Glauber dynamics of a lattice gas on the square–octagon lattice

Every site of the square–octagon lattice (each site has 2 square bonds and 1 linking bond) has a particle (●) or none (○). A configuration's weight has a factor 1/4 per bond with both ends occupied and 2 per particle. At rate 1 each site is redrawn given the rest. Bound the generator's least nonzero decay rate Δ, for all large periodic systems whose sides are multiples of 6 cells.

All bounds and ranges are rounded outwards (lower limits down, upper ones up). The percentage width comes from the printed bounds.

Dobrushin's bound. A one-site difference between two coupled copies heals at rate 1. It spreads to a neighbour no faster than its influence, the total variation by which it changes that neighbour's law. So Δ ≥ 1 − Σ influence. Throughout, outside neighbours are treated as independent, even if shared or adjacent, which only adds cases. A site's law, as one neighbour (the partner) changes, with one row for each value of its odds:
other neighbours | odds ●:○ without the partner | P(●) if the partner is ●, ○ | influence
square bond:
square ●, linking ● | 1:8 | 1/33, 1/9 | 8/99
square ●, linking ○ | 1:2 | 1/9, 1/3 | 2/9
square ○, linking ○ | 2:1 | 1/3, 2/3 | 1/3
linking bond:
square ●● | 1:8 | 1/33, 1/9 | 8/99
square ●○ | 1:2 | 1/9, 1/3 | 2/9
square ○○ | 2:1 | 1/3, 2/3 | 1/3
Here 1 − (2·1/3 + 1·1/3) is 0, so it fails.

Pairs. Minus the generator is a sum H of projectors hₓ = 1 − (conditional average over site x), which commute unless adjacent, so H² ≥ H + Σ{h,h′} over bonds. Also {h,h′} ≥ −c(h + h′), with c the two sites' maximal correlation given the rest. The largest distinct values:
bond | their odds without each other | joint weights | c²
square | 2:1, 2:1 | [[1,2], [2,1]] | 3²/(3·3·3·3) = 1/9
linking | 2:1, 2:1 | [[1,2], [2,1]] | 3²/(3·3·3·3) = 1/9
So the largest c on each bond equals the largest influence, and this gains nothing on Dobrushin.

The coefficient of h may depend on the other sites, which h leaves alone. An exact check shows {h,h′} + ah + a′h′ ≥ 0 with these a, listed by the site's odds without its partner, for partner ●, ○:
square bond: 1:8 → 0.23, 0.08; 2:1 → 0.41, 0.27; 1:2 → 0.37, 0.2
linking bond: 1:8 → 0.35, 0.08; 2:1 → 0.41, 0.27; 1:2 → 0.36, 0.2
Over its bonds, a site's a add up to 2·0.23 + 0.35 = 0.81 amid square ●●, linking ●; 0.08 + 0.37 + 0.36 = 0.81 amid square ●○, linking ●; 2·0.37 + 0.08 = 0.82 amid square ●●, linking ○; 0.41 + 0.2 + 0.2 = 0.81 amid square ●○, linking ○; 2·0.2 + 0.41 = 0.81 amid square ○○, linking ●; 2·0.27 + 0.27 = 0.81 amid square ○○, linking ○. The largest possible sum is 0.82, so Δ ≥ 0.18.

Clusters. A semidefinite program shares the products in H² among the bonds and the connected sets of k sites, so that each set's Σb{h,h′} + Σah is ≥ 0 for every boundary. Then Δ ≥ 1 − Σa, summed over the sets that contain a site.
k | shapes | boundary cases | Δ ≥ (each a constant) | Δ ≥ (each a depends on the neighbours) | unknowns in the latter | seconds
2 | 2 | 12 | none | 0.201 | 12 | 0.02
3 | 2 | 42 | 0.0953 | 0.222 | 49 | 0.05
4 | 5 | 114 | 0.220 | 0.240 | 112 | 0.8
5 | 6 | 306 | 0.229 | 0.249 | 240 | 15
Without the positive products of non-neighbours, k = 5 gives 0.222.

Upper bound. Δ ≤ ⟨H²⟩/⟨H⟩ for any test function. Take Σεₓuₓ, with u = 1, 0 on ●, ○ and ε alternating in sign. With dₓ = hₓuₓ, the ratio is 1 + 2Σ_bonds Re(ε*ε′)⟨dd′⟩/Σ_sites |ε|²⟨d²⟩. Each average lies between its extremes over all boundary conditions of a surrounding patch:
patch | ⟨d²⟩ | ⟨dd′⟩ square | ⟨dd′⟩ linking | Δ ≤
6 sites (0.01 s) | 0.135 to 0.213 | 0.0325 to 0.0607 | 0.0288 to 0.0671 | 0.560
10 sites (0.01 s) | 0.145 to 0.197 | 0.0337 to 0.0522 | 0.0322 to 0.0547 | 0.495
14 sites (0.03 s) | 0.158 to 0.195 | 0.0358 to 0.0477 | 0.0351 to 0.0495 | 0.453
20 sites (0.6 s) | 0.167 to 0.191 | 0.0389 to 0.0466 | 0.0384 to 0.0478 | 0.392
Per cell, the last is 1 + (−8·0.0389 − 4·0.0384)/(4·0.191). So 0.249 ≤ Δ ≤ 0.392, a width of 36% of the upper bound.